The Hartree–Fock weight in phosphonium, from energy moments

Phosphonium, PH₄⁺, is a regular tetrahedron with twofold axes x, y and z. It has P–H = 1.41 Å. Ĥ is the Coulomb Hamiltonian of 8 electrons (10 more are frozen) in 8 orbitals: 3a₁² 2t₂⁶ of Hartree–Fock (RHF) in cc-pVDZ, and the 4 virtual combinations closest to the STO-3G space. Its rounded integrals define a finite-basis problem, not the continuum one. Energies are in mEh, with totals counted from E(RHF) = −342.785 Eh. The Fock levels are 3a₁ −1173 (63% on P), 2t₂ −831 (54% on H), 4a₁ 120 (63% on H) and 3t₂ 168 (54% on P). Percentages are uncertified weights of orbitals on sets of like atoms and, below, of vectors in excitations i → a of the RHF determinant (only the largest are listed).

ψ is the lowest of 468 ¹A states (in D₂), with energy E₀. Bound w = |⟨Φ|ψ⟩|², for the RHF determinant Φ, from its Lanczos coefficients a_k (diagonal) and b_k, which encode its energy moments, and a sharp floor under the second level. Bounds are rounded outwards. Widths are taken from the printed bounds; other table entries, intermediate steps and diagnostics use unrounded values.

As exceptions, (V/D)², the share of the variance and the share of the slack come from the printed numbers.

The second ¹A level (89% 2t₂ → 3t₂), rounded down, is β = 595. A verified Cholesky factorization of Ĥ − β plus a rank-one term proves that only ψ lies below it (this step needs the whole matrix, and is not timed below). So w is Φ's whole weight below 595. These are the heaviest excitations in ψ, each with the norm V and mean energy D of its part of ĤΦ, and the first-order weight (V/D)² (all uncertified):
excitation | coupling V | energy D | (V/D)² | weight in ψ
2t₂² → 3t₂² | 188 | 1383 | 0.018 | 0.020
3a₁ 2t₂ → 4a₁ 3t₂ | 144 | 1802 | 0.0064 | 0.0090
2t₂² → 4a₁ 3t₂ | 111 | 1405 | 0.0062 | 0.0080
2t₂² → 4a₁² | 81 | 1430 | 0.0032 | 0.0041
3a₁² → 3t₂² | 78 | 2065 | 0.0014 | 0.0012

Their V² make up 97% of the variance, b₁² = 289.38². With a₁ = 0, Cantelli's inequality gives w ≥ 595²/(595² + 289.38²) ≈ 0.808. Next, a₂ = 1437.12, so the Ritz values are 718.56 ∓ √(718.56² + 289.38²) = −56.08 and 1493.20. As E₀ is below the first, averaging (Ĥ − 1493.20)² in Φ gives w ≤ (289.38² + 1493.20²)/1549.28² ≈ 0.964 (Gauss). For the other side, the pivots of the Lanczos matrix minus β start from d₁ = −595, with d₂ = 1437.12 − 595 + 289.38²/595 = 982.9. Closing the chain with a* = β + b₂²/d₂ = 595 + 494.78²/982.9 = 844.1 makes β an eigenvalue, with the levels −67.7, 595 and 1753.9 (Gauss–Radau) and the lowest eigenvector (1, −0.2341, 0.1270). No spectrum with these moments has less weight below β (Chebyshev–Markov–Stieltjes), so w ≥ 1/(1 + 0.2341² + 0.1270²) ≈ 0.933.

Repeating this for 6 steps (0.8 ms to find a_k and b_k), the lowest levels also enclose E₀ (Lehmann, Ritz). The last column uses the uncertified w = 0.95603:
k | a_k | b_k | d_k | a* | E₀ ≥ | E₀ ≤ | w ≥ | w ≤ | width/(1 − w)
1 | 0 | 289 | −595 | 454 | −140.8 | 0 | 0.808 | 1 | 4.4
2 | 1437 | 495 | 983 | 844 | −67.8 | −56.0 | 0.933 | 0.964 | 0.71
3 | 2371 | 761 | 1527 | 975 | −61.3 | −59.9 | 0.9527 | 0.9572 | 0.10
4 | 2819 | 980 | 1844 | 1116 | −60.52 | −60.34 | 0.95549 | 0.95623 | 0.017
5 | 3172 | 1110 | 2056 | 1194 | −60.419 | −60.393 | 0.95593 | 0.95607 | 0.0032
6 | 3348 | 1197 | 2154 | 1261 | −60.4041 | −60.4001 | 0.956014 | 0.956038 | 0.00055

At k = 3, 74% of the slack is in the lower bound, whose spectrum puts 0.011 at 595. The true second level has no weight, and the heaviest excited levels have 0.017 at 1166 (39% 2t₂² → 4a₁²), 0.012 at 1209 (70% 2t₂² → 3t₂²) and 0.0064 at 1618 (35% 3a₁ 2t₂ → 4a₁ 3t₂), uncertified. Lowering β to 267 or 71 would leave w ≥ 0.944 or 0.897. Knowing E₀ = −60.40 would give Eckart's w ≥ 595/655.40 ≈ 0.907, and Gordon's w ≤ 1/(1 + (60.40/289.38)²) ≈ 0.959, and then [0.9522, 0.9563] at k = 2, [0.95564, 0.95606] at k = 3 and [0.955978, 0.956034] at k = 4.

Varying P–H, with new orbitals each time:
P–H | b₁ | a₂ | b₂ | β | w ≥ (Cantelli) | w at k = 2 | w later | heaviest excitation
1.20 Å | 280 | 1807 | 505 | 764 | 0.881 | [0.963, 0.978] | [0.9728, 0.9748] at k = 3 | 1.3% 2t₂² → 3t₂²
1.41 Å | 289 | 1437 | 495 | 595 | 0.808 | [0.933, 0.964] | [0.9527, 0.9572] at k = 3 | 2.0% 2t₂² → 3t₂²
1.60 Å | 298 | 1187 | 505 | 443 | 0.688 | [0.882, 0.947] | [0.9276, 0.9301] at k = 4 | 3.0% 2t₂² → 3t₂²
1.90 Å | 307 | 914 | 526 | 218 | 0.334 | [0.700, 0.915] | [0.8584, 0.8631] at k = 5 | 5.2% 2t₂² → 3t₂²
2.30 Å | 316 | 697 | 543 | −15 | none | [0.146, 0.871] | [0.7091, 0.7129] at k = 8 | 8.6% 2t₂² → 4a₁ 3t₂

So w falls at each step from 1.20 Å to 2.30 Å.